A one-dimensional cluster A₂BC with contact forces

The real line holds two bosons A of mass 2, one particle B of mass 3 and a fixed centre C. H = Σpᵢ²/2mᵢ + Σgᵢⱼδ(xᵢ − xⱼ) over six pairs (ħ = 1), where g(AA) = −2, g(AB) = −1, g(AC) = −1 and g(BC) = −3. Is A₂BC stable, and where is the bottom E of its spectrum?

Decimal bounds, including those on the margin of stability, are rounded outwards (lower ones down, upper ones up). Percentages come from the printed bounds.

A pair of reduced mass μ has the cusp exp(−κ|x|), with κ = −μg: κ(AA) = 2 × 1 = 2, κ(AB) = 1 × 6/5 = 6/5, κ(AC) = 1 × 2 = 2 and κ(BC) = 3 × 3 = 9. So A₂ is bound at −½ × 2 × 2 = −2, AB is bound at −½ × 6/5 × 1 = −3/5, AC is bound at −½ × 2 × 1 = −1 and BC is bound at −½ × 9 × 3 = −27/2.

Share each particle's kinetic energy equally among its attractive pairs (three for A, three for B), which then have reduced masses μ(AA) = 3, μ(AB) = 18/5, μ(AC) = 6 and μ(BC) = 9. That gives E ≥ −Σμg²/2 = −561/10 = −56.1000.

Barta: E is at least the least Hψ/ψ of any positive ψ. The product ψ of the six cusps cancels every δ, and decays in each gap at the rate a = Σκ of the pairs spanning it. With vᵢ = −∂ᵢ ln ψ/mᵢ, the six orderings up to reflection have
ordering | a | v | Hψ/ψ = −Σ½mv² | probability
AABC | 26/5, 32/5, 13 | −13/5, −3/5, −11/5, 0 | −169/25 − 9/25 − 363/50 = −719/50 | 0.2254
AACB | 26/5, 32/5, 57/5 | −13/5, −3/5, 0, 19/5 | −169/25 − 9/25 − 1083/50 = −1439/50 | 0.2570
ABAC | 26/5, 71/5, 13 | −13/5, −3, 3/5, 0 | −169/25 − 27/2 − 9/25 = −1031/50 | 0.1016
ABCA | 26/5, 71/5, 26/5 | −13/5, −3, 0, 13/5 | −169/25 − 27/2 − 169/25 = −1351/50 | 0.2539
ACAB | 26/5, 71/5, 57/5 | −13/5, 0, 7/5, 19/5 | −169/25 − 49/25 − 1083/50 = −1519/50 | 0.1158
BAAC | 57/5, 71/5, 13 | −19/5, −7/5, 3/5, 0 | −1083/50 − 49/25 − 9/25 = −1199/50 | 0.0463
The least value, in ACAB, proves E ≥ −1519/50 = −30.3800. The probabilities go as 1/Πa, and averaging with their unrounded values gives E ≤ −24.2220.

The v need not be a gradient. Squaring ∂ᵢ + mᵢvᵢ proves E ≥ −max Σ½mv² whenever the separation speeds of two neighbours, before and after their exchange, add up to at least −2g: 4 for AA, 2 for AB, 2 for AC and 6 for BC. The centre C keeps v = 0. The optimum rounds to this, with v reversed and negated in mirror images.
ordering | v | Σ½mv²
AABC | −3.41, −1.41, −2.75, 0 | 24.95995
AACB | −2.88, −0.88, 0, 3.25 | 24.91255
ABAC | −3.12, −3.18, 0.16, 0 | 24.9286
ABCA | −2.6, −3, 0, 2.16 | 24.9256
ACAB | −2.24, 0, 1.12, 3.52 | 24.8576
BAAC | −3.82, −1.76, 0.24, 0 | 25.0438
In ABCA, for instance, AB has −0.4 + 2.4 = 2 with BACA, BC has 3 + 3 = 6 with ACBA and CA has 2.16 − 0.16 = 2 with ABAC. Hence E ≥ −25.0438.

For an upper bound, let the rate in a gap depend freely on the two groups that it separates: a = 5.2 for A–ABC, 10.7 for B–A₂C, 14.6 for C–A₂B, 7.2 for A₂–BC and 14.2 for AB–AC.
ordering | probability | v | Σ½mv² | contacts Σga
AABC | 0.1911 | −2.6, −1, −37/15, 0 | 16.89 | −10.4 − 7.2 − 43.8 = −61.4
AACB | 0.2607 | −2.6, −1, 0, 107/30 | 26.84 | −10.4 − 7.2 − 32.1 = −49.7
ABAC | 0.0969 | −2.6, −3, −0.2, 0 | 20.30 | −5.2 − 14.2 − 14.6 = −34
ABCA | 0.2720 | −2.6, −3, 0, 2.6 | 27.02 | −5.2 − 42.6 − 5.2 = −53
ACAB | 0.1322 | −2.6, 0, 1.75, 107/30 | 28.90 | −5.2 − 14.2 − 10.7 = −30.1
BAAC | 0.0471 | −107/30, −1.75, −0.2, 0 | 22.18 | −10.7 − 28.4 − 14.6 = −53.7
The unrounded entries give E ≤ −24.5019, and sums of 3, 8 and 24 such functions, with identical particles told apart and then symmetrized, give −24.5802, −24.6716 and −24.7073 (1.4 s).

Against E ≤ −24.7073, relative gaps are 127% for shared kinetic energy, 23% for Barta and 0.87% for the unrounded v, whose bound is −24.9226 (20 ms). Uncertified, the optimum's multipliers (and the trial state) give probability 0.310 (0.292) to ABCA, 0.260 (0.260) to AACB and 0.142 (0.168) to AABC, the trial state's three likeliest orderings, while ⟨δ⟩ is 3.18 (3.11) for AA, 3.53 (3.41) for AB, 3.98 (3.99) for AC and 9.49 (9.45) for BC.

The same bound on the fragments gives thresholds of at least −16.7754 for A + ABC, −31/2 for A₂ + BC, at least −5.5556 for B + A₂C, at least −4.1055 for C + A₂B and −8/5 for AB + AC. So A₂BC is stable, by at least 7.9319, or about 32% of |E|.